Stability against breakup of K⁺ π⁺ p̄ μ⁻

Four point charges move in continuous three-dimensional space, with H = Σ pᵢ²/2mᵢ + Σᵢ<ⱼ qᵢqⱼ/rᵢⱼ and ħ = 1. Particles 1 to 4 are p̄, K⁺, π⁺, μ⁻, with charges −1, +1, +1, −1 and masses 8.88, 4.672, 1.321, 1 in muon masses, so that energies are in muonic hartree. Only Coulomb forces act, and nothing decays. E is the bottom of the spectrum, at zero total momentum. Labels such as 12 name groups of particles. Is there a bound state, and by how much?

All bounds are rounded outwards (lower ones down, upper ones up). Percentages come from the printed numbers and, except the first trial function's, are rounded down.

By the HVZ theorem the continuum starts at the lowest breakup into two fragments. A trial energy proves binding only against lower bounds on those. A fragment with no attraction counts as 0, and a pair with attraction −g/r and ν = 1/mᵢ + 1/mⱼ has −g²/(2ν). Triples are bounded below by a verified local energy (Barta) or by their pairs. Upper bounds come from Gaussians or from their own breakups. Rounded outwards:
12 (p̄ K⁺): g = 1, ν = 1/8.88 + 1/4.672, energy [−1.530673, −1.530672]
13 (p̄ π⁺): g = 1, ν = 1/8.88 + 1/1.321, energy [−0.574968, −0.574967]
24 (K⁺ μ⁻): g = 1, ν = 1/4.672 + 1, energy [−0.411848, −0.411847]
34 (π⁺ μ⁻): g = 1, ν = 1/1.321 + 1, energy [−0.284576, −0.284575]
123 (p̄ K⁺ π⁺): [−1.533240, −1.530672], not shown to be below its pair 12
124 (p̄ K⁺ μ⁻): [−1.533640, −1.530672], not shown to be below its pair 12
134 (p̄ π⁺ μ⁻): [−0.575735, −0.574967], not shown to be below its pair 13
234 (K⁺ π⁺ μ⁻): [−0.412635, −0.411847], not shown to be below its pair 24

The breakups are:
fragments | their charges | energy
12 + 34 | 0, 0 | [−1.815249, −1.815247]
124 + 3 | −1, +1 | [−1.533640, −1.530672]
123 + 4 | +1, −1 | [−1.533240, −1.530672]
13 + 24 | 0, 0 | [−0.986816, −0.986814]
134 + 2 | −1, +1 | [−0.575735, −0.574967]
234 + 1 | +1, −1 | [−0.412635, −0.411847]
14 + 23 | −2, +2 | 0
The lowest is 12 + 34.

A first trial function is exp(−Σ aᵢⱼrᵢⱼ²), with a₁₂ = 2.7, a₁₃ = 0.0025, a₂₄ = 0.0013, a₃₄ = 0.091 and the rest zero. Its kinetic energy is (3/2)Σaν ≈ (3/2)(2.7 × 0.3267 + 0.0025 × 0.8696 + 0.0013 × 1.214 + 0.091 × 1.757) ≈ 1.569. Each ⟨1/r⟩ is √(8/(πΩ)), where Ω is the pair's resistance in a network of conductances aᵢⱼ: Ω₁₂ = 0.3703, Ω₁₃ = 264.5, Ω₁₄ = 267.9, Ω₂₃ = 264.6, Ω₂₄ = 268.0, Ω₃₄ = 10.89. The potential energy is −2.622 − 0.09812 + 0.09750 + 0.09810 − 0.09748 − 0.4836 ≈ −3.106. The total, about −1.537, is 15% short of −1.815249.

Sums of such Gaussians, with every aᵢⱼ locally optimized as a random search adds terms, under a growing cap on their widths, give in ball arithmetic the upper bounds U. Margins are relative, and rounded down.
Gaussians | U | margin below −1.815249 | seconds
1 | −1.5376 | −15.3% | 0.1
3 | −1.7571 | −3.21% | 0.4
8 | −1.8094 | −0.323% | 1.3
20 | −1.814594 | −0.0361% | 3.2
60 | −1.815135 | −0.00629% | 6.8
200 | −1.815183 | −0.00364% | 23

The best U stays 6.4×10⁻⁵ above the fragments' upper bound, with ⟨r₂₄⟩ = 95 in the last trial state. So no binding is found, though these bounds don't exclude it. A separate splitting of H into triples gives E ≥ −1.8385, so the binding energy is at most 0.0233.